Three-index conditions on a few orbitals: OsO₄, (10e, 11o)

The model geometry is Td, with these bond lengths in Å: each Os–O 1.71. H is the Coulomb Hamiltonian of 10 electrons in the 11 natural orbitals of a ¹A₁ CASSCF/def2-SVP (core potential on Os) solution, with 19 inner orbitals (8 a₁, 1 a₂, 5 b₁, 5 b₂) kept full. This finite model is defined by its integrals in double precision, and its lower bounds say nothing about the continuum.

Orbitals (C2v labels; main atomic weights; outer means beyond the valence shells):
1 (a₁): π(Os–O1, Os–O4); O1/O4 2p 72%, Os 5d 21%
2 (a₁): σ(Os–O1, Os–O4); O1/O4 2p 73%, Os 5d 22%
3 (b₂): σ(Os–O1, Os–O4); O1/O4 2p 73%, Os 5d 23%
4 (a₂): π(Os–O1, Os–O4); O1/O4 2p 65%, Os 5d 24%
5 (b₁): nonbonding; O1/O4 2p 87%
6 (a₂): π*(Os–O); Os 5d 44%, O1/O4 2p 34%
7 (a₁): π*(Os–O1, Os–O4); Os 5d 43%, O1/O4 2p 36%
8 (b₂): σ*(Os–O1, Os–O4); Os 5d 42%, O1/O4 2p 34%, non-valence 13%
9 (b₁): σ*(Os–O2, Os–O3); Os 5d 32%, O2/O3 2p 21%, non-valence 35%
10 (a₁): π*(Os–O2, Os–O3); Os 5d 32%, O2/O3 2p 20%, non-valence 28%
11 (a₁): outer O1/O4 p

The determinant Φ with occupations |22222000000⟩ lies at −388.8223 hartree. E is H's lowest singlet eigenvalue, in millihartree (mEh) from there, and −E will be called the correlation energy. On which orbitals must T1 and T2′ be imposed to mend the DQG lower bound?

Energy bounds are rounded outwards (lower ones down, upper ones up). The gaps and percentages that follow come from the printed numbers.

⟨H⟩ is linear in the one- and two-electron density matrices (the moments), so its minimum under conditions that every state obeys is a lower bound, here certified in interval arithmetic. The minimizing moments are called the optimum. With annihilators a, occupations n = a†a and their total N, ⟨B†B⟩ ≥ 0 for any linear combination B of monomials aa (D), a†a† (Q) or a†a (G). For aaa (T1) or a†aa (T2), the three-electron terms cancel in ⟨B†B + BB†⟩ ≥ 0. T2′ is ⟨B†B + CC†⟩ ≥ 0, where C is of type a†aa and B adds single annihilators to it. The moments are spin-invariant, and obey the sum rules ⟨X(N − 10)⟩ = ⟨XS_z⟩ = 0 for X = 1 or a†a.

Full CI (15,456 ¹A₁ functions) gives a state Ψ with the leading weights |22222000000⟩ 0.867, |22211100100⟩ 0.012, |22121110000⟩ 0.011, |21122011000⟩ 0.0089, |22220200000⟩ 0.0080, |21221101000⟩ 0.0077 and occupations 1.965, 1.946, 1.937, 1.936, 1.929, 0.096, 0.071, 0.059, 0.039, 0.021, 0.001. Ψ proves E ≤ −229.352 and is numerically exact, so a lower bound's gap to that is its own slack. DQG gives E ≥ −249.9 in 0.8 s, a gap of 20.548 mEh, or 9.0% of the correlation energy.

Restricted to k orbitals, T1 and T2′ are matrices with one row for each operator, or k(2k² − k + 1) spin-adapted rows. The DQG optimum, with (uncertified) occupations 1.960, 1.939, 1.927, 1.922, 1.916, 0.110, 0.082, 0.066, 0.044, 0.029, 0.005, violates them by over 10⁻⁵ on 2 of the 55 pairs, 36 of the 165 triples and 154 of the 330 quadruples of orbitals. An eigenvalue is the least value of a condition's mean square over B with coefficients of norm 1. Each line below adds the conditions on one of the most violated sets to DQG, or on all sets of a size at once, as separate matrices.
orbitals | rows | lowest eigenvalue | E ≥ | DQG gap closed
{5,11} | 14 | −0.00041 | −249.9 | 0%
{4,11} | 14 | −0.00022 | −249.9 | 0%
{3,7,8} | 48 | −0.0019 | −249.9 | 0%
{4,6,9} | 48 | −0.0017 | −249.9 | 0%
{4,5,6} | 48 | −0.00087 | −249.9 | 0%
{4,5,6,9} | 116 | −0.0047 | −249.7 | 1.0%
{1,2,8,10} | 116 | −0.0040 | −249.5 | 1.9%
{2,3,7,8} | 116 | −0.0038 | −249.8 | 0.5%
{1,2,7,10} | 116 | −0.0034 | −249.7 | 1.0%
all pairs | 770 | – | −249.9 | 0%
all triples | 7920 | – | −249.8 | 0.5%

Now grow the best of those quadruples, 1 [π(Os–O1, Os–O4)], 2 [σ(Os–O1, Os–O4)], 8 [σ*(Os–O1, Os–O4)] and 10 [π*(Os–O2, Os–O3)], by adding each time the orbital that exposes the lowest eigenvalue. The DQG optimum violates T1 on the set. Take B₁ = a₁₀↑a₈↑a₂↑ and B₂ = a₁₀↑a₈↑a₁↑ (braces are anticommutators).
rounded mean of | Ψ | DQG
{B₁†, B₁} = n₂↑n₈↑n₁₀↑ + (1−n₂↑)(1−n₈↑)(1−n₁₀↑) = 1 − n₂↑ − n₈↑ − n₁₀↑ + n₂↑n₈↑ + n₂↑n₁₀↑ + n₈↑n₁₀↑ | 0.0111 | 0.0131
{B₂†, B₂} = n₁↑n₈↑n₁₀↑ + (1−n₁↑)(1−n₈↑)(1−n₁₀↑) | 0.0070 | 0.0072
{B₁†, B₂} = [n₈↑n₁₀↑ − (1−n₈↑)(1−n₁₀↑)]a†₂↑a₁↑ = −(1 − n₈↑ − n₁₀↑)a†₂↑a₁↑ | 0.0081 | 0.0139
In the last column the cross term's size exceeds the Cauchy–Schwarz limit √(0.0131×0.0072) = 0.0097. For B = B₁ − B₂, ⟨B†B + BB†⟩ = 0.0131 + 0.0072 − 2×0.0139 = −0.0075, against 0.0019 in Ψ.
The DQG optimum violates T2′ on the set. Take B₁ = a†₁↓a₈↑a₂↑, B₂ = a†₂↓a₈↑a₁↑, B₃ = a†₁↓a₈↑a₁↑ and B₄ = a†₁₀↓a₁₀↑a₈↑.
rounded mean of | Ψ | DQG
{B₁†, B₁} = (1−n₁↓)n₂↑n₈↑ + n₁↓(1−n₂↑)(1−n₈↑) = n₁↓ − n₁↓n₂↑ − n₁↓n₈↑ + n₂↑n₈↑ | 0.01427 | 0.01615
{B₂†, B₂} = n₁↑(1−n₂↓)n₈↑ + (1−n₁↑)n₂↓(1−n₈↑) | 0.01737 | 0.01523
{B₃†, B₃} = n₁↑(1−n₁↓)n₈↑ + (1−n₁↑)n₁↓(1−n₈↑) | 0.01145 | 0.01142
{B₄†, B₄} = n₈↑n₁₀↑(1−n₁₀↓) + (1−n₈↑)(1−n₁₀↑)n₁₀↓ | 0.00752 | 0.00747
{B₁†, B₂} = −[n₈↑ + (1−n₈↑)]a†₂↑a†₂↓a₁↓a₁↑ = −a†₂↑a†₂↓a₁↓a₁↑ | −0.00199 | −0.00491
{B₁†, B₃} = [(1−n₁↓)n₈↑ − n₁↓(1−n₈↑)]a†₂↑a₁↑ = −(n₁↓ − n₈↑)a†₂↑a₁↑ | 0.00343 | 0.00775
{B₁†, B₄} = −[n₈↑ + (1−n₈↑)]a†₂↑a†₁₀↓a₁₀↑a₁↓ = −a†₂↑a†₁₀↓a₁₀↑a₁↓ | −0.00368 | −0.00395
{B₂†, B₃} = −[n₁↑n₈↑ − (1−n₁↑)(1−n₈↑)]a†₁↓a₂↓ = (1 − n₁↑ − n₈↑)a†₁↓a₂↓ | −0.00124 | −0.00293
{B₂†, B₄} = −[n₈↑ + (1−n₈↑)]a†₁↑a†₁₀↓a₁₀↑a₂↓ = −a†₁↑a†₁₀↓a₁₀↑a₂↓ | −0.00368 | −0.00395
{B₃†, B₄} = −[n₈↑ + (1−n₈↑)]a†₁↑a†₁₀↓a₁₀↑a₁↓ = −a†₁↑a†₁₀↓a₁₀↑a₁↓ | 0.00465 | 0.00495
For B = 2B₁ + B₂ − 2B₃ + 3B₄, the last column gives ⟨B†B + BB†⟩ = 4×0.01615 + 0.01523 + 4×0.01142 + 9×0.00747 − 4×0.00491 − 8×0.00775 − 12×0.00395 + 4×0.00293 − 6×0.00395 − 12×0.00495 = −0.00768, against 0.03545 in Ψ. With 116 rows on {1,2,8,10} (0.7 s), E ≥ −249.5: 1.9% of the DQG gap is closed.

Adding orbital 3, 4, 5, 6, 7, 9 or 11 would expose an eigenvalue of −0.0052, about 0, −0.00041, −0.00004, −0.0041, −0.00007 or −0.00087, so 3 [σ(Os–O1, Os–O4)] is next. The previous optimum violates T1 on the enlarged set. Take B₁ = a₈↑a₃↑a₁↑ and B₂ = a₈↑a₃↑a₂↑.
rounded mean of | Ψ | optimum
{B₁†, B₁} = n₁↑n₃↑n₈↑ + (1−n₁↑)(1−n₃↑)(1−n₈↑) = 1 − n₁↑ − n₃↑ − n₈↑ + n₁↑n₃↑ + n₁↑n₈↑ + n₃↑n₈↑ | 0.0124 | 0.0104
{B₂†, B₂} = n₂↑n₃↑n₈↑ + (1−n₂↑)(1−n₃↑)(1−n₈↑) | 0.0020 | 0.0019
{B₁†, B₂} = [n₃↑n₈↑ − (1−n₃↑)(1−n₈↑)]a†₁↑a₂↑ = −(1 − n₃↑ − n₈↑)a†₁↑a₂↑ | 0.0037 | 0.0066
In the last column the cross term's size exceeds the Cauchy–Schwarz limit √(0.0104×0.0019) = 0.0044. For B = B₁ − 2B₂, ⟨B†B + BB†⟩ = 0.0104 + 4×0.0019 − 4×0.0066 = −0.0084, against 0.0056 in Ψ.
The previous optimum violates T2′ on the enlarged set. Take B₁ = a†₁₀↓a₈↑a₁↑, B₂ = a†₁₀↓a₈↑a₂↑, B₃ = a†₁₀↓a₁₀↑a₃↑ and B₄ = a†₈↓a₁₀↑a₁↑, with {B₂†, B₄} = 0.
rounded mean of | Ψ | optimum
{B₁†, B₁} = n₁↑n₈↑(1−n₁₀↓) + (1−n₁↑)(1−n₈↑)n₁₀↓ = n₁₀↓ + n₁↑n₈↑ − n₁↑n₁₀↓ − n₈↑n₁₀↓ | 0.02563 | 0.02288
{B₂†, B₂} = n₂↑n₈↑(1−n₁₀↓) + (1−n₂↑)(1−n₈↑)n₁₀↓ | 0.01626 | 0.01390
{B₃†, B₃} = n₃↑n₁₀↑(1−n₁₀↓) + (1−n₃↑)(1−n₁₀↑)n₁₀↓ | 0.00898 | 0.00999
{B₄†, B₄} = n₁↑(1−n₈↓)n₁₀↑ + (1−n₁↑)n₈↓(1−n₁₀↑) | 0.00428 | 0.00459
{B₁†, B₂} = [n₈↑(1−n₁₀↓) − (1−n₈↑)n₁₀↓]a†₁↑a₂↑ = (n₈↑ − n₁₀↓)a†₁↑a₂↑ | 0.00412 | 0.00516
{B₁†, B₃} = [(1−n₁₀↓) + n₁₀↓]a†₁↑a†₈↑a₁₀↑a₃↑ = a†₁↑a†₈↑a₁₀↑a₃↑ | −0.00749 | −0.00921
{B₁†, B₄} = −[n₁↑ + (1−n₁↑)]a†₈↑a†₈↓a₁₀↓a₁₀↑ = −a†₈↑a†₈↓a₁₀↓a₁₀↑ | −0.00228 | −0.00372
{B₂†, B₃} = [(1−n₁₀↓) + n₁₀↓]a†₂↑a†₈↑a₁₀↑a₃↑ = a†₂↑a†₈↑a₁₀↑a₃↑ | 0.00666 | 0.00663
{B₃†, B₄} = −[n₁₀↑ + (1−n₁₀↑)]a†₃↑a†₈↓a₁₀↓a₁↑ = −a†₃↑a†₈↓a₁₀↓a₁↑ | 0.00076 | 0.00388
For B = 2B₁ − 3B₂ + 4B₃ − 2B₄, the last column gives ⟨B†B + BB†⟩ = 4×0.02288 + 9×0.01390 + 16×0.00999 + 4×0.00459 − 12×0.00516 − 16×0.00921 + 8×0.00372 − 24×0.00663 − 16×0.00388 = −0.00590, against 0.08662 in Ψ. With 230 rows on {1,2,3,8,10} (0.8 s), E ≥ −248.99: 4.4% of the DQG gap is closed.

Adding orbital 4, 5, 6, 7, 9 or 11 would expose an eigenvalue of −0.00066, −0.00044, −0.00049, −0.0059, −0.00028 or −0.0016, so 7 [π*(Os–O1, Os–O4)] is next. The previous optimum violates T1 on the enlarged set. For B = a₈↑a₇↑a₃↑, {B†, B} = n₃↑n₇↑n₈↑ + (1−n₃↑)(1−n₇↑)(1−n₈↑) = 1 − n₃↑ − n₇↑ − n₈↑ + n₃↑n₇↑ + n₃↑n₈↑ + n₇↑n₈↑ has the mean 0.001 in Ψ, but −0.003 in that optimum.
The previous optimum violates T2′ on the enlarged set. Take B₁ = a†₃↓a₈↑a₁↑, B₂ = a†₃↓a₈↑a₂↑ and B₃ = a†₃↓a₇↑a₃↑.
rounded mean of | Ψ | optimum
{B₁†, B₁} = n₁↑(1−n₃↓)n₈↑ + (1−n₁↑)n₃↓(1−n₈↑) = n₃↓ − n₁↑n₃↓ + n₁↑n₈↑ − n₃↓n₈↑ | 0.0188 | 0.0233
{B₂†, B₂} = n₂↑(1−n₃↓)n₈↑ + (1−n₂↑)n₃↓(1−n₈↑) | 0.0151 | 0.0190
{B₃†, B₃} = n₃↑(1−n₃↓)n₇↑ + (1−n₃↑)n₃↓(1−n₇↑) | 0.0136 | 0.0078
{B₁†, B₂} = [(1−n₃↓)n₈↑ − n₃↓(1−n₈↑)]a†₁↑a₂↑ = −(n₃↓ − n₈↑)a†₁↑a₂↑ | 0.0041 | 0.0052
{B₁†, B₃} = [(1−n₃↓) + n₃↓]a†₁↑a†₈↑a₇↑a₃↑ = a†₁↑a†₈↑a₇↑a₃↑ | −0.0086 | −0.0101
{B₂†, B₃} = [(1−n₃↓) + n₃↓]a†₂↑a†₈↑a₇↑a₃↑ = a†₂↑a†₈↑a₇↑a₃↑ | −0.0115 | −0.0124
For B = B₁ + 2B₂ + 3B₃, the last column gives ⟨B†B + BB†⟩ = 0.0233 + 4×0.0190 + 9×0.0078 + 4×0.0052 − 6×0.0101 − 12×0.0124 = −0.0191, against 0.0284 in Ψ. With 402 rows on {1,2,3,7,8,10} (1.1 s), E ≥ −247.60: 11% of the DQG gap is closed.

Adding orbital 4, 5, 6, 9 or 11 would expose an eigenvalue of −0.0015, −0.0015, −0.0019, −0.0012 or −0.0028, so 11 [outer O1/O4 p] is next. With 644 rows on {1,2,3,7,8,10,11} (1.9 s), E ≥ −246.08: 19% of the DQG gap is closed.

Adding orbital 4, 5, 6 or 9 would expose an eigenvalue of −0.0015, −0.0024, −0.0016 or −0.0017, so 5 [nonbonding] is next. With 968 rows on {1,2,3,5,7,8,10,11} (2.4 s), E ≥ −245.78: 20% of the DQG gap is closed.

Adding orbital 4, 6 or 9 would expose an eigenvalue of −0.0038, −0.0035 or −0.0042, so 9 [σ*(Os–O2, Os–O3)] is next. With 1,386 rows on {1,2,3,5,7,8,9,10,11} (4.5 s), E ≥ −244.53: 26% of the DQG gap is closed.

Adding orbital 4 or 6 would expose an eigenvalue of −0.0060 or −0.0063, so 6 [π*(Os–O)] is next. With 1,910 rows on {1,2,3,5,6,7,8,9,10,11} (9.1 s), E ≥ −242.03: 38% of the DQG gap is closed.

Orbital 4 [π(Os–O1, Os–O4)] comes last. With 2,552 rows on {1,2,3,4,5,6,7,8,9,10,11} (18 s), E ≥ −231.026: 92% of the DQG gap is closed, and 1.674 mEh (0.73% of the correlation energy) is left.